Order of two Bloch levels at Γ in a face-centred cubic lattice with space group Fd3̄c

A particle in the infinite continuum has H = −∇² + V, with

V = −2 C₁ + 0.8 C₂
C₁ = cos(2x + 2y) − cos(2x − 2y) + cyclic
C₂ = cos(5x + 3y + z) + cos(5x + 3y − z) − cos(5x − 3y + z) + cos(5x − 3y − z) − cos(5x + y + 3z) + cos(5x + y − 3z) − cos(5x − y + 3z) − cos(5x − y − 3z) + cyclic

Lengths are in units of a/2π and energies of (2πħ/a)²/2m, for a cube of side a. Reciprocal vectors G = (h, j, l) have integer entries that are all even or all odd, and |G|² = h² + j² + l².

At Bloch vector k = (0, 0, 0), sector A is even under (x, y, z) → (−x, y + π/2, z + π/2), and odd under (z, y + π, x) and (y + π, x, z). Sector B is odd under (−x, y + π/2, z + π/2), (x, −z + 3π/2, −y + π/2) and (z, y + π, x). Bound their lowest levels, E_A and E_B, and Δ = E_B − E_A. “+ cyclic” adds the two images, under x → y → z → x, of all the terms before it in its sum.

Bounds are rounded outwards (lower ones down, upper ones up). Percentages, and bounds on Δ for this V, come from the printed numbers.

Term by term V ≥ −(2×6 + 0.8×24) = −31.2, and subdividing the cell proves V ≥ v = −11.4.

Sector A has symmetrized waves of kinetic energy 3, 11, 19, …, of which ten are needed.

function | kinetic energy t | mean square
f₁ = sin(x + y) sin z + cos(x − y) cos z | 3 | 1/2
f₂ = cos(3x + y + z) + cos(3x + y − z) + cos(3x − y + z) − cos(3x − y − z) + cyclic | 11 | 6
f₃ = cos(3x + 3y + z) − cos(3x + 3y − z) + cos(3x − 3y + z) + cos(3x − 3y − z) + cyclic | 19 | 6
f₄ = cos(5x + y + z) − cos(5x + y − z) − cos(5x − y + z) − cos(5x − y − z) + cyclic | 27 | 6
f₅ = sin(3x + 3y) sin 3z + cos(3x − 3y) cos 3z | 27 | 1/2
f₆ = cos(5x + 3y + z) + cos(5x + 3y − z) − cos(5x − 3y + z) + cos(5x − 3y − z) + cos(5x + y + 3z) − cos(5x + y − 3z) + cos(5x − y + 3z) + cos(5x − y − 3z) + cyclic | 35 | 12
f₇ = sin 6x sin 2y − sin 6x sin 2z + cyclic | 40 | 3/2
f₈ = sin 6x cos 4y sin 2z − sin 6x sin 2y cos 4z + cyclic | 56 | 3/4
f₉ = cos 8x cos 4y − cos 8x cos 4z + cyclic | 80 | 3/2
f₁₀ = sin 8x sin 4y cos 2z − sin 8x cos 2y sin 4z + cyclic | 84 | 3/4

C₁f₁ = −(3/2) f₁ + (1/2) f₂ − (1/4) f₃
C₂f₁ = −f₇ + f₈
Vf₁ = 3 f₁ − f₂ + 0.5 f₃ − 0.8 f₇ + 0.8 f₈
C₁f₂ = 6 f₁ − (3/2) f₂ + f₃ + f₄ − 3 f₅ + (1/2) f₆
C₂f₂ = −2 f₇ + 2 f₈ + 2 f₉ − 2 f₁₀
Vf₂ = −12 f₁ + 3 f₂ − 2 f₃ − 2 f₄ + 6 f₅ − f₆ − 1.6 f₇ + 1.6 f₈ + 1.6 f₉ − 1.6 f₁₀

So f₁ has energy θ = 3 + 3 = 6, and squared couplings (after normalization) w₂ = 1²×12 = 12, w₃ = 0.5²×12 = 3, w₇ = 0.8²×3 = 1.92 and w₈ = 0.8²×(3/2) = 0.96. Orthogonal to f₁ and f₂, H ≥ t + v ≥ 19 − 11.4 = 7.6. So E = 4.21 is a lower bound if the Schur complement of H − E on f₁ and f₂ is nonnegative. Each other function lowers that by at most the product of its couplings over t + v − E, which leaves 1/2 × [[a, b], [b, c]], with
a = 1.79 − 3/3.39 − 1.92/24.39 − 0.96/40.39 ≥ 0.802
c = 117.48 − 48/3.39 − 84/11.39 − 24/19.39 − 7.68/24.39 − 3.84/40.39 − 7.68/64.39 − 3.84/68.39 ≥ 94.122
|b| = |−12 + 12/3.39 − 3.84/24.39 − 1.92/40.39| ≤ 8.666
As a > 0 and ac ≥ b², E_A ≥ 4.21. From above, f₁ + u f₂ has energy (6 − 24 u + 168 u²)/(1 + 12 u²), and u = 0.11 gives E_A ≤ 4.71.

Sector B starts at t = 3, 11, 19, …, of which eleven are needed.

function | t | mean square
g₁ = sin(x + y) cos z + cos(x − y) sin z | 3 | 1/2
g₂ = sin(3x + y + z) − sin(3x + y − z) − sin(3x − y + z) − sin(3x − y − z) + cyclic | 11 | 6
g₃ = sin(3x + 3y + z) + sin(3x + 3y − z) − sin(3x − 3y + z) + sin(3x − 3y − z) + cyclic | 19 | 6
g₄ = cos 4x sin 2y − cos 4x sin 2z + cyclic | 20 | 3/2
g₅ = sin(5x + y + z) + sin(5x + y − z) + sin(5x − y + z) − sin(5x − y − z) + cyclic | 27 | 6
g₆ = sin(3x + 3y) cos 3z + cos(3x − 3y) sin 3z | 27 | 1/2
g₇ = sin(5x + 3y + z) − sin(5x + 3y − z) + sin(5x − 3y + z) + sin(5x − 3y − z) + sin(5x + y + 3z) + sin(5x + y − 3z) − sin(5x − y + 3z) + sin(5x − y − 3z) + cyclic | 35 | 12
g₈ = sin 6x cos 4y − sin 6x cos 4z + cyclic | 52 | 3/2
g₉ = cos 6x sin 4y cos 2z − cos 6x cos 2y sin 4z + cyclic | 56 | 3/4
g₁₀ = cos 8x sin 2y − cos 8x sin 2z + cyclic | 68 | 3/2
g₁₁ = cos 8x cos 4y sin 2z − cos 8x sin 2y cos 4z + cyclic | 84 | 3/4

C₁g₁ = −(3/2) g₁ + (1/2) g₂ + (1/4) g₃
C₂g₁ = −g₄ + g₈ + g₉
Vg₁ = 3 g₁ − g₂ − 0.5 g₃ − 0.8 g₄ + 0.8 g₈ + 0.8 g₉
C₁g₂ = 6 g₁ − (3/2) g₂ − g₃ − g₅ + 3 g₆ + (1/2) g₇
C₂g₂ = −4 g₄ + 2 g₈ + 6 g₉ − 2 g₁₀ + 2 g₁₁
Vg₂ = −12 g₁ + 3 g₂ + 2 g₃ − 3.2 g₄ + 2 g₅ − 6 g₆ − g₇ + 1.6 g₈ + 4.8 g₉ − 1.6 g₁₀ + 1.6 g₁₁

Here θ = 3 + 3 = 6, and w₂ = 1²×12 = 12, w₃ = 0.5²×12 = 3, w₄ = 0.8²×3 = 1.92, w₈ = 0.8²×3 = 1.92 and w₉ = 0.8²×(3/2) = 0.96. Keeping g₁ and g₂, with E = 3.59 below 19 − 11.4:
a = 2.41 − 3/4.01 − 1.92/5.01 − 1.92/37.01 − 0.96/41.01 ≥ 1.203
c = 124.92 − 48/4.01 − 30.72/5.01 − 84/12.01 − 24/20.01 − 7.68/37.01 − 34.56/41.01 − 7.68/53.01 − 3.84/69.01 ≥ 97.373
|b| = |−12 + 12/4.01 − 7.68/5.01 − 3.84/37.01 − 5.76/41.01| ≤ 10.785
As a > 0 and ac ≥ b², E_B ≥ 3.59. From above, g₁ + u g₂ has energy (6 − 24 u + 168 u²)/(1 + 12 u²), and u = 0.11 gives E_B ≤ 4.71.

So far −1.12 ≤ Δ ≤ 0.5, which leaves the order open. Now let P project on a sector's n functions of least kinetic energy, listed above or not. Ritz's upper bound ignores the rest. Schur's lower bound keeps the couplings to them, but lowers V to −11.4 among them. Aronszajn's lowers W = V + 11.4 ≥ 0 to WP(PWP)⁻¹PW, and also bounds the second level, which Temple's inequality needs.

sector | n | Ritz (upper) | Schur | Aronszajn | Temple | (upper − best lower)/splitting | time
A | 1 | 6.00 | −1.99 | −1.25 | no bound | 2364% | 4 ms
A | 3 | 4.66 | 4.39 | 4.40 | 4.00 | 85% | 4 ms
A | 7 | 4.518 | 4.482 | 4.483 | 4.366 | 11% | 4 ms
A | 16 | 4.4920 | 4.4885 | 4.4886 | 4.4686 | 1.1% | 5 ms
A | 36 | 4.489068 | 4.489035 | 4.489035 | 4.488618 | 0.011% | 7 ms
A | 80 | 4.48903800 | 4.48903797 | 4.48903797 | 4.48903749 | 9.8×10⁻⁶% | 16 ms
B | 1 | 6.00 | −2.02 | −1.26 | no bound | 2367% | 4 ms
B | 3 | 4.66 | 3.66 | 3.77 | 2.66 | 290% | 4 ms
B | 7 | 4.29 | 4.15 | 4.16 | 3.74 | 42% | 4 ms
B | 16 | 4.1862 | 4.1817 | 4.1818 | 4.1527 | 1.4% | 5 ms
B | 38 | 4.182360 | 4.182289 | 4.182290 | 4.181325 | 0.023% | 7 ms
B | 87 | 4.18229419 | 4.18229410 | 4.18229409 | 4.18229205 | 2.9×10⁻⁵% | 17 ms

Hence −0.30674390 ≤ Δ ≤ −0.30674378, and B is lower. Among all the levels at this k (uncertified), E_A is band 14 and E_B is band 13.

First-order perturbation theory gives Δ = 0, missing the splitting. Second order gives 6 − 12/8 − 3/16 − 1.92/37 − 0.96/53 ≈ 4.2425 for A, which is provably too low, by about 80% of |Δ|. For B it gives 6 − 12/8 − 3/16 − 1.92/17 − 1.92/49 − 0.96/53 ≈ 4.1423, which is provably too low, by about 13% of |Δ|.

By Hellmann–Feynman, ⟨C⟩ is a level's slope in that term's amplitude. The means in the converged states are uncertified, and the last column is proved.

term | mean in f₁ | in state A | in g₁ | in state B | Δ without the term
C₁ | −3/2 | −0.25 | −3/2 | −0.15 | [−0.106, −0.105]
C₂ | 0 | −0.29 | 0 | −1.07 | [−0.000001, 0.000001]